Certified correlations of the spin-(½, 3/2, 3/2) Heisenberg diamond chain with bonds between its nodes

Each cell n ∈ ℤ has spins aₙ, bₙ and cₙ of lengths ½, 3/2 and 3/2 (ħ = 1), and

H = Σₙ [aₙ·bₙ + aₙ·cₙ + bₙ·aₙ₊₁ + cₙ·aₙ₊₁ + 2 bₙ·cₙ + aₙ·aₙ₊₁].

Bound the mean of O = aₙ·bₙ, averaged over n, in every ground state, and then other correlations.

Bounds, including those on probabilities, are rounded outwards (lower ones down, upper ones up). Widths and probabilities come from the printed bounds.

The spectrum of O runs from −1.25 to 0.75. A matrix-product state of bond dimension χ = 48 has energy at most U = −7.943 per cell. A ground state of H is a trial state for H + tΣₙO, so if that operator's energy is at least L(t), then t⟨O⟩ ≥ L(t) − U.

For t = 1, that operator is the sum of the translates of

K = 1.5 a₁·b₁ + 0.5 a₂·b₂ + a₁·c₁ + b₁·a₂ + c₁·a₂ + 2 b₁·c₁ + a₁·a₂.

The lowest sectors of K begin at −8.112 for total spin ½, −(15 + √6)/2 ≈ −8.725 for 3/2 and −7.112 for 5/2. So ⟨O⟩ ≥ (−8.725 + 7.943)/1 ≥ −0.782.

For t = −2, take

K = −a₂·b₂ + a₁·c₁ + b₁·a₂ + c₁·a₂ + 2 b₁·c₁ + a₁·a₂.

The lowest sectors of K begin at −7.419 for total spin ½, −(27 + 4√6)/4 ≈ −9.1995 for 3/2 and −8.475 for 5/2. So ⟨O⟩ ≤ (−9.200 + 7.943)/(−2) ≤ 0.629.

Averaged over translations, any state's density matrix on the consecutive sites a₁, b₁, c₁, a₂, b₂, c₂, a₃ (written a₁…a₃) has equal marginals on its first and last four spins. Minimizing the energy over all such matrices, at round values of t picked with hindsight from the optimization below, gives:

t | L(t) | ⟨O⟩
−1 | −8.414 | ≤ 0.471
−0.5 | −8.138 | ≤ 0.390
−0.2 | −8.0265 | ≤ 0.418
0.1 | −8.0076 | ≥ −0.646
0.2 | −8.0308 | ≥ −0.439
0.5 | −8.186 | ≥ −0.486

With t optimized for each side, and shown rounded, the interval closes as follows. Each row rests on separate certificates, which are not printed. Widths are fractions of the operator's spectral range.

best cluster tried of each length, by L(0) | L(0) | best t (lower, upper) | ⟨O⟩ | width | time
a₁…a₂ | −8.25001 | 0.763, −3.23 | −1.047 to 0.740 | 89% | 0.4 s
a₁…b₂ | −8.25001 | 0.847, −1.47 | −0.775 to 0.622 | 70% | 0.1 s
a₁…c₂ | −8.25001 | 0.847, −1.47 | −0.775 to 0.622 | 70% | 0.2 s
a₁…a₃ | −8.00001 | 0.273, −0.346 | −0.420 to 0.375 | 40% | 0.9 s

Without any U, a₁…a₃ allows −1.25 to 0.75; with U = −4.74999 (χ = 1), −1.25 to 0.75; with U = −6.667 (χ = 2), −1.25 to 0.75; with U = −7.74999 (χ = 4), −0.843 to 0.657; with U = −7.927 (χ = 8), −0.474 to 0.417.

The same method bounds other means. The last two columns, from the density matrix that gives L(0) and from the trial state, are uncertified.

operator | spectral range | proved on a₁…a₃ | width | at L(0) | trial state
aₙ·bₙ | 2 | −0.420 to 0.375 | 40% | 0.000 | 0.000
bₙ·cₙ | 6 | −3.75 to −3.698 | 0.87% | −3.750 | −3.750
aₙ·aₙ₊₁ | 1 | −0.501 to −0.442 | 5.9% | −0.500 | −0.443
(bₙ·cₙ)² | 13.5 | 13.728 to 14.0625 | 2.5% | 14.062 | 14.062

These averages over n have consequences. The spins aₙ and bₙ add up to 1 with mean probability 18.7 to 58.5%. The spins bₙ and cₙ are entangled for at least some n, as −3.698 < −2.25, the limit for separable states. The spins aₙ and aₙ₊₁ are entangled for at least some n, as −0.442 < −0.25, and form a singlet with mean probability 69.2 to 75.1%. The sign of ⟨aₙ·bₙ⟩ stays open.